Free energy of the five-state Potts antiferromagnet on the diamond lattice

The infinite diamond lattice has sites A and B in each cell (x,y,z). The bonds are A–B, A–B(−1,0,0), A–B(0,−1,0), A–B(0,0,−1) and their translates, where a bare letter means cell 0. Each site has one of the colours a, b, c, d, e, and δᵢⱼ is 1 for equal colours and 0 otherwise. The Boltzmann weight has a factor (1/8)^δᵢⱼ for each bond. Z sums these weights on a box of N sites with free boundaries. Bound p = lim (ln Z)/N, which is −βf per site.

Bounds are rounded outwards (lower ones down, upper ones up). Gaps and percentages come from the printed numbers, unless stated otherwise.

Give the states a, b, c, d, e independent probabilities (29/89, 1/89, 29/89, 1/89, 29/89) on A; (1/29, 13/29, 1/29, 13/29, 1/29) on B. By Gibbs–Bogoliubov, p is at least any state's entropy plus its mean log weight, here 1.13235 + 0.08756 ln(1/8), so p ≥ 0.9502.

Order the sites by z, then y, then x, then letter, and write the weight as a product of one factor W per site, which depends on that site and on a few earlier ones, its shield. Summing over the last site turns its W into a number R(shield), and so on backwards, so each site multiplies Z by between min R and max R. Moving a positive factor from some sites in one W to their translates in another leaves p unchanged, and can make R more even. Each site is numbered 0, and its shield 1, 2, … is the first k of its list, but always includes those before the semicolon, with which it interacts.
A: B(−1,0,0), B(0,−1,0), B(0,0,−1); B(1,−1,0), B(0,1,−1), B(1,0,−1), B(1,1,−1), B(2,−1,0)
B: A; B(1,−1,0), B(0,1,−1), B(1,0,−1), B(−1,0,0), B(1,1,−1), B(2,−1,0), B(0,2,−1)
Shield states are listed up to permuting the colours.

With nothing moved, only the sites that interact with site 0 matter.
A: W = (1/8)^(δ₀₁ + δ₀₂ + δ₀₃), so R(aaa) = 1/512 + 4 = 2049/512, R(aab) = R(aba) = R(abb) = 1/64 + 1/8 + 3 = 201/64, R(abc) = 3×1/8 + 2 = 19/8.
B: W = (1/8)^δ₀₁, and R = 1/8 + 4 = 33/8 always.
Hence 19/8 × 33/8 ≤ e^(2p) ≤ 2049/512 × 33/8, and 1.141 ≤ p ≤ 1.402.

At k = 2, move factors from 1,2 of A to 0,2 of B.
A: W = (1/8)^(δ₀₁ + δ₀₂ + δ₀₃) · (3/4)^δ₁₂, so R(aaa) = 0.001 + 4×0.750 = 3.001, R(aab) = 0.01172 + 0.09375 + 3×0.75000 ≈ 2.355, R(aba) = R(abb) = 0.016 + 0.125 + 3 = 3.141, R(abc) = 3×0.125 + 2 = 2.375.
B: W = (1/8)^δ₀₁ · (4/3)^δ₀₂, so R(aa) = 1/6 + 4 = 25/6, R(ab) = 1/8 + 4/3 + 3 = 107/24.
Hence, rounding outwards, 2.355 × 25/6 ≤ e^(2p) ≤ 3.141 × 107/24, and 1.141 ≤ p ≤ 1.320.

At k = 4, move factors from 1,2 of A to 0,2 of B; 1,3 of A to 0,4 of B; 2,3 of A to 0,3 of B and 1,2 of B to 0,4 of A.
A: W = (1/8)^(δ₀₁ + δ₀₂ + δ₀₃) · (16/19)^(δ₁₂ + δ₁₃ + δ₂₃) · (25/26)^δ₀₄, so R(aaaa) = 2.390, R(aaab) = 2.367, R(aaba) = R(abaa) = R(abbb) = 0.013 + 0.105 + 3×0.842 = 2.644, R(aabb) = R(abab) = R(abba) = 2.641, R(aabc) = R(abac) = R(abbc) = 2.612, R(abca) = R(abcb) = R(abcc) = 2.370, R(abcd) = 3×0.125 + 0.962 + 1 = 2.337.
B: W = (1/8)^δ₀₁ · (19/16)^(δ₀₂ + δ₀₃ + δ₀₄) · (26/25)^δ₁₂, so R(aaaa) = 4.378, R(aaab) = R(aaba) = 4.538, R(aabb) = 4.741, R(aabc) = 4.704, R(abaa) = 0.176 + 1.188 + 3 = 4.364, R(abab) = R(abba) = 4.559, R(abac) = R(abca) = 4.523, R(abbb) = 0.125 + 1.675 + 3 = 4.800, R(abbc) = R(abcb) = R(abcc) = 4.723, R(abcd) = 4.688.
Hence, rounding outwards, 2.336 × 4.363 ≤ e^(2p) ≤ 2.645 × 4.800, and 1.160 ≤ p ≤ 1.271.

Next, arbitrary moved factors are optimized for each side separately, the lower one by a local search. The upper bound is then the Markov entropy decomposition, which replaces the entropy per site by that of a site given its shield. Gaps are relative to Δ = p − 0.7777, the gain over uniformly random states, which is 0.452 at the midpoint of the best bounds.
k | shield states | p ≥ | p ≤ | gap/Δ | time
1 | 6 | 1.141 | 1.402 | 58% | 0.1 s
2 | 7 | 1.147 | 1.313 | 37% | 0.1 s
3 | 10 | 1.157 | 1.313 | 35% | 0.1 s
4 | 30 | 1.196 | 1.244 | 11% | 0.2 s
5 | 104 | 1.202 | 1.243 | 9.1% | 0.5 s
6 | 404 | 1.216 | 1.241 | 5.5% | 3 s
7 | 1,710 | 1.218 | 1.241 | 5.1% | 28 s
8 | 7,690 | 1.219 | 1.241 | 4.9% | 4 s

Adding B(1,−1,0) for A and B(1,0,−1) for B at k = 4 divides the gap by 3.3, while adding B(2,−1,0) for A and B(0,2,−1) for B at k = 8 removes 4.3% of it. The Bethe approximation, 1.2247, is not excluded by the bounds. At k = 6, the upper bound is 1.402 with nothing moved, no better with one-site factors, 1.262 with pairs, 1.242 with triples and 1.241 with four-site factors, as with all factors. Leaving one site that doesn't interact with site 0 out of a k = 6 shield raises the unrounded upper bound by these shares of Δ: for A, B(1,−1,0) 0.18%, B(0,1,−1) 0.17%, B(1,0,−1) 0.23%; for B, B(1,−1,0) 15%, B(0,1,−1) 16%, B(1,0,−1) 16%, B(−1,0,0) 0.14%, B(1,1,−1) 0.14%.

The local distribution that attains the k = 8 upper bound has, uncertified, ⟨δᵢⱼ⟩ = 0.025, against 0.044 in the product state.